Building Bazley's bound for ¹Σ⁺, ³Σ⁺, ³Π and ¹Π in BH⁴⁺ at R = 0.8 bohr

Two electrons move in the continuum around fixed nuclei: B and H are a distance R apart, where R = 0.8. In atomic units Ĥ = h₁ + h₂ + 1/r₁₂, with h = −∇²/2 − 5/r_B − 1/r_H. Energies omit the nuclear repulsion, 5/0.8 = 6.25. The point group is C∞v, of whose rotations about the z axis only multiples of 45° are used to sort the states. In each of the sectors ¹Σ⁺ (totally symmetric), ³Σ⁺, ³Π (transforming like x) and ¹Π, the levels are E₀ ≤ E₁ ≤ …, with each multiplet counted once. Which configurations carry the lower bound on E₀?

Bounds are rounded outwards (lower ones down, upper ones up). Gaps and percentages come from the printed numbers.

The states of h below −0.93 are counted by the eigenvalues above 1 of its Birman–Schwinger kernel. Expanding that in 1300 Sturmians, with a bound on the rest, shows that eigenvalue number 31 is at most 0.898, so there are only 30: 10×σ + 6×π + 3×δ + φ. Gaussian orbitals |i⟩ approximate those, and 3×π + 5×σ + δ more, marked °, allow for correlation. Bounds on their residuals prove h ≥ Σ eᵢ|i⟩⟨i| − 0.93(1 − P), where P projects on all 43. These are the main ones used below, with their radius about the centre of charge, their mean inverse distance from each kind of centre (which shows where they sit) and their e:

orbital | √⟨r²⟩ | ⟨1/r_B⟩ | ⟨1/r_H⟩ | e
1σ | 0.367 | 5.00 | 1.27 | −13.760
2σ | 0.927 | 1.42 | 1.94 | −4.813
1π | 1.01 | 1.33 | 0.98 | −4.060
3σ | 1.24 | 1.31 | 0.71 | −3.812
4σ | 1.8 | 0.73 | 0.81 | −2.105
5σ | 2.2 | 0.64 | 0.75 | −2.062
2π | 1.9 | 0.67 | 0.69 | −2.020
3π | 2.4 | 0.62 | 0.51 | −1.869
6σ | 2.6 | 0.60 | 0.41 | −1.781
8σ | 4.0 | 0.36 | 0.40 | −1.148
5π | 3.7 | 0.38 | 0.38 | −1.133
6π | 4.3 | 0.35 | 0.31 | −1.070
10σ | 4.6 | 0.35 | 0.26 | −1.030
7π° | 2.4 | 0.99 | 0.71 | −0.249
11σ° | 2.1 | 1.18 | 1.22 | −0.196
12σ° | 2.2 | 1.20 | 0.99 | −0.113
14σ° | 0.67 | 3.28 | 2.06 | 5.378
9π° | 0.64 | 3.64 | 1.20 | 7.192
15σ° | 0.57 | 8.12 | 1.19 | 10.964

Without repulsion a configuration has its bare energy, the sum of its e. A state with an electron outside P is only known to lie above −13.760 − 0.93 = −14.690, a ceiling on every bound from these orbitals. Bazley's projection restores part of the repulsion: by Cauchy–Schwarz, 1/r₁₂ is at least the operator that is (Q r₁₂ Q)⁻¹ on a set Q of configurations and 0 elsewhere, so that replacement lowers every level. A bound is set either by an eigenvalue of the matrix inside Q or by something left outside. Q starts from the lowest configuration. Each later step adds the lowest one outside if that holds the bound down, and otherwise the one that gains most at that step. The first few give a certificate: with their bare energies D on a diagonal and a rounded matrix M ≥ Q r₁₂ Q, completing squares in D + M⁻¹ − x leaves as many negative ones as there are eigenvalues below x. That is done with the exact M⁻¹ and shown rounded, without terms under 0.0005, and rounding M and x can leave it a little below the table's row for the same configurations. The conclusions use each table's last row, and not these short certificates.

¹Σ⁺ has 15·16/2 (σ⊗σ) + 9·10/2 (π⊗π) + 4·5/2 (δ⊗δ) + 1·2/2 (φ⊗φ) = 176 configurations. From above, 128 correlated Gaussians give −24.5511, which leaves 2.9689 to recover from bare (1σ)².

added to Q | its bare energy | bound set by | E₀ ≥ | recovered
(1σ)² | −13.760 − 13.760 = −27.520 | Q's matrix | −25.237 | 76.9%
1σ 3σ | −13.760 − 3.812 = −17.572 | Q's matrix | −25.186 | 78.6%
1σ 15σ° | −13.760 + 10.964 = −2.796 | Q's matrix | −25.124 | 80.7%
1σ 12σ° | −13.760 − 0.113 = −13.873 | Q's matrix | −25.091 | 81.8%
1σ 2σ | −13.760 − 4.813 = −18.573 | Q's matrix | −25.057 | 83.0%
1σ 6σ | −13.760 − 1.781 = −15.541 | Q's matrix | −25.026 | 84.0%
1σ 10σ | −13.760 − 1.030 = −14.790 | Q's matrix | −24.997 | 85.0%
all 176 |  | Q's matrix | −24.744 | 93.5%

For the first three, with x = −25.132:

rows of M | rows of M⁻¹, to four decimals | diagonal of D + M⁻¹ − x
0.439  −0.109  −0.069 | 2.4031  0.2604  0.3854 | 0.0151
−0.109  1.126  −0.081 | 0.2604  0.9271  0.1919 | 8.4871
−0.069  −0.081  0.485 | 0.3854  0.1919  2.1487 | 24.4847

The quadratic form is about 24.485(v₃ + 0.016v₁ + 0.008v₂)² + 8.486(v₂ + 0.030v₁)² + 0.0012v₁². Outside Q nothing is below 1σ 2σ at −18.573, so E₀ ≥ −25.132, against the table's −25.124.

³Σ⁺ has 15·14/2 (σ⊗σ) + 9·8/2 (π⊗π) + 4·3/2 (δ⊗δ) = 147 configurations. From above, 256 correlated Gaussians give −17.4413, which leaves 1.1317 to recover from bare 1σ 2σ.

added to Q | its bare energy | bound set by | E₀ ≥ | recovered
1σ 2σ | −13.760 − 4.813 = −18.573 | Q's matrix | −17.574 | 88.3%
1σ 5σ | −13.760 − 2.062 = −15.822 | 1σ 3σ | −17.572 | 88.5%
1σ 3σ | −13.760 − 3.812 = −17.572 | Q's matrix | −17.553 | 90.1%
1σ 11σ° | −13.760 − 0.196 = −13.956 | Q's matrix | −17.543 | 91.0%
1σ 8σ | −13.760 − 1.148 = −14.908 | Q's matrix | −17.534 | 91.8%
1σ 14σ° | −13.760 + 5.378 = −8.382 | Q's matrix | −17.526 | 92.5%
1σ 12σ° | −13.760 − 0.113 = −13.873 | Q's matrix | −17.519 | 93.1%
all 147 |  | Q's matrix | −17.454 | 98.9%

For the first three, with x = −17.555:

rows of M | rows of M⁻¹, to four decimals | diagonal of D + M⁻¹ − x
1.001  −0.232  0.066 | 1.0281  0.1106  −0.0524 | 0.0101
−0.232  2.125  −0.066 | 0.1106  0.4833  0.0213 | 2.2163
0.066  −0.066  1.155 | −0.0524  0.0213  0.8700 | 0.8530

The quadratic form is about 2.216(v₂ + 0.050v₁ + 0.010v₃)² + 0.853(v₃ − 0.063v₁)² + 0.0012v₁². Outside Q nothing is below 1σ 4σ at −15.865, so E₀ ≥ −17.555, against the table's −17.553.

³Π has 15·9 (σ⊗π) + 9·4 (π⊗δ) + 4·1 (δ⊗φ) = 175 configurations. From above, 128 correlated Gaussians give −16.6925, which leaves 1.1275 to recover from bare 1σ 1π.

added to Q | its bare energy | bound set by | E₀ ≥ | recovered
1σ 1π | −13.760 − 4.060 = −17.820 | Q's matrix | −16.832 | 87.6%
1σ 3π | −13.760 − 1.869 = −15.629 | Q's matrix | −16.806 | 89.9%
1σ 7π° | −13.760 − 0.249 = −14.009 | Q's matrix | −16.791 | 91.3%
1σ 6π | −13.760 − 1.070 = −14.830 | Q's matrix | −16.774 | 92.8%
1σ 9π° | −13.760 + 7.192 = −6.568 | Q's matrix | −16.766 | 93.5%
1π 3σ | −4.060 − 3.812 = −7.872 | Q's matrix | −16.759 | 94.1%
1σ 2π | −13.760 − 2.020 = −15.780 | Q's matrix | −16.755 | 94.5%
all 175 |  | Q's matrix | −16.704 | 99.0%

For the first three, with x = −16.792:

rows of M | rows of M⁻¹, to four decimals | diagonal of D + M⁻¹ − x
1.012  −0.281  −0.147 | 1.0456  0.1496  0.1097 | 0.0176
−0.281  2.228  −0.359 | 0.1496  0.4844  0.1036 | 1.6474
−0.147  −0.359  1.890 | 0.1097  0.1036  0.5573 | 3.3403

The quadratic form is about 3.340(v₃ + 0.033v₁ + 0.031v₂)² + 1.644(v₂ + 0.089v₁)² + 0.0010v₁². Outside Q nothing is below 1σ 2π at −15.780, so E₀ ≥ −16.792, against the table's −16.791.

¹Π has 15·9 (σ⊗π) + 9·4 (π⊗δ) + 4·1 (δ⊗φ) = 175 configurations. From above, 256 correlated Gaussians give −16.5694, which leaves 1.2506 to recover from bare 1σ 1π.

added to Q | its bare energy | bound set by | E₀ ≥ | recovered
1σ 1π | −13.760 − 4.060 = −17.820 | Q's matrix | −16.769 | 84.0%
1σ 3π | −13.760 − 1.869 = −15.629 | Q's matrix | −16.735 | 86.8%
1σ 7π° | −13.760 − 0.249 = −14.009 | Q's matrix | −16.710 | 88.8%
1σ 9π° | −13.760 + 7.192 = −6.568 | Q's matrix | −16.680 | 91.2%
1σ 6π | −13.760 − 1.070 = −14.830 | Q's matrix | −16.649 | 93.6%
1σ 2π | −13.760 − 2.020 = −15.780 | Q's matrix | −16.642 | 94.2%
1σ 5π | −13.760 − 1.133 = −14.893 | Q's matrix | −16.636 | 94.7%
all 175 |  | Q's matrix | −16.599 | 97.6%

For the first three, with x = −16.712:

rows of M | rows of M⁻¹, to four decimals | diagonal of D + M⁻¹ − x
0.952  −0.306  −0.177 | 1.1351  0.1807  0.1431 | 0.0271
−0.306  2.217  −0.372 | 0.1807  0.4954  0.1154 | 1.5784
−0.177  −0.372  1.874 | 0.1431  0.1154  0.5700 | 3.2730

The quadratic form is about 3.273(v₃ + 0.044v₁ + 0.035v₂)² + 1.574(v₂ + 0.112v₁)² + 0.0012v₁². Outside Q nothing is below 1σ 2π at −15.780, so E₀ ≥ −16.712, against the table's −16.710.

Taking out of the full Q every configuration with an orbital of one symmetry lowers the bounds by:

orbitals | ¹Σ⁺ | ³Σ⁺ | ³Π | ¹Π
σ | 2.776 (to bare (1σ)²) | 1.119 (to bare 1σ 2σ) | 1.116 (to bare 1σ 1π) | 1.221 (to bare 1σ 1π)
π | 0.096 | 0.013 | 1.116 (to bare 1σ 1π) | 1.221 (to bare 1σ 1π)
δ | 0.001 | under 0.001 | 0.013 | 0.021
φ | under 0.001 | unused | under 0.001 | under 0.001

The full bounds took 30 s. In the vector that attains each (uncertified), the slack comes from the projected repulsion and from replacing h by e. Those two parts reach from the unrounded bound up to that vector's own true energy, and so need not add up to the gap to the Gaussians' upper bound. That gap is also given relative to the ionization energy (the ion's ground energy, from a separate trial function, less this level's upper bound: −13.759 + 24.551 = 10.792 for ¹Σ⁺, −13.759 + 17.441 = 3.682 for ³Σ⁺, −13.759 + 16.692 = 2.933 for ³Π, −13.759 + 16.569 = 2.810 for ¹Π).

sector | leading weights | true − projected repulsion | ⟨h₁ + h₂⟩ − bare | gap
¹Σ⁺ | (1σ)² 0.992, 1σ 3σ 0.0027, 1σ 2σ 0.0018 | 2.8754 − 2.6781 = 0.1973 | 0.0089 | 0.1929 (1.8%)
³Σ⁺ | 1σ 2σ 0.981, 1σ 3σ 0.0070, 1σ 5σ 0.0063 | 1.0804 − 1.0707 = 0.0097 | 0.0077 | 0.0127 (0.34%)
³Π | 1σ 1π 0.976, 1σ 3π 0.015, 1σ 7π° 0.0027 | 1.0609 − 1.0522 = 0.0087 | 0.0059 | 0.0115 (0.39%)
¹Π | 1σ 1π 0.957, 1σ 3π 0.027, 1σ 7π° 0.0051 | 1.1393 − 1.1105 = 0.0288 | 0.0063 | 0.0296 (1.1%)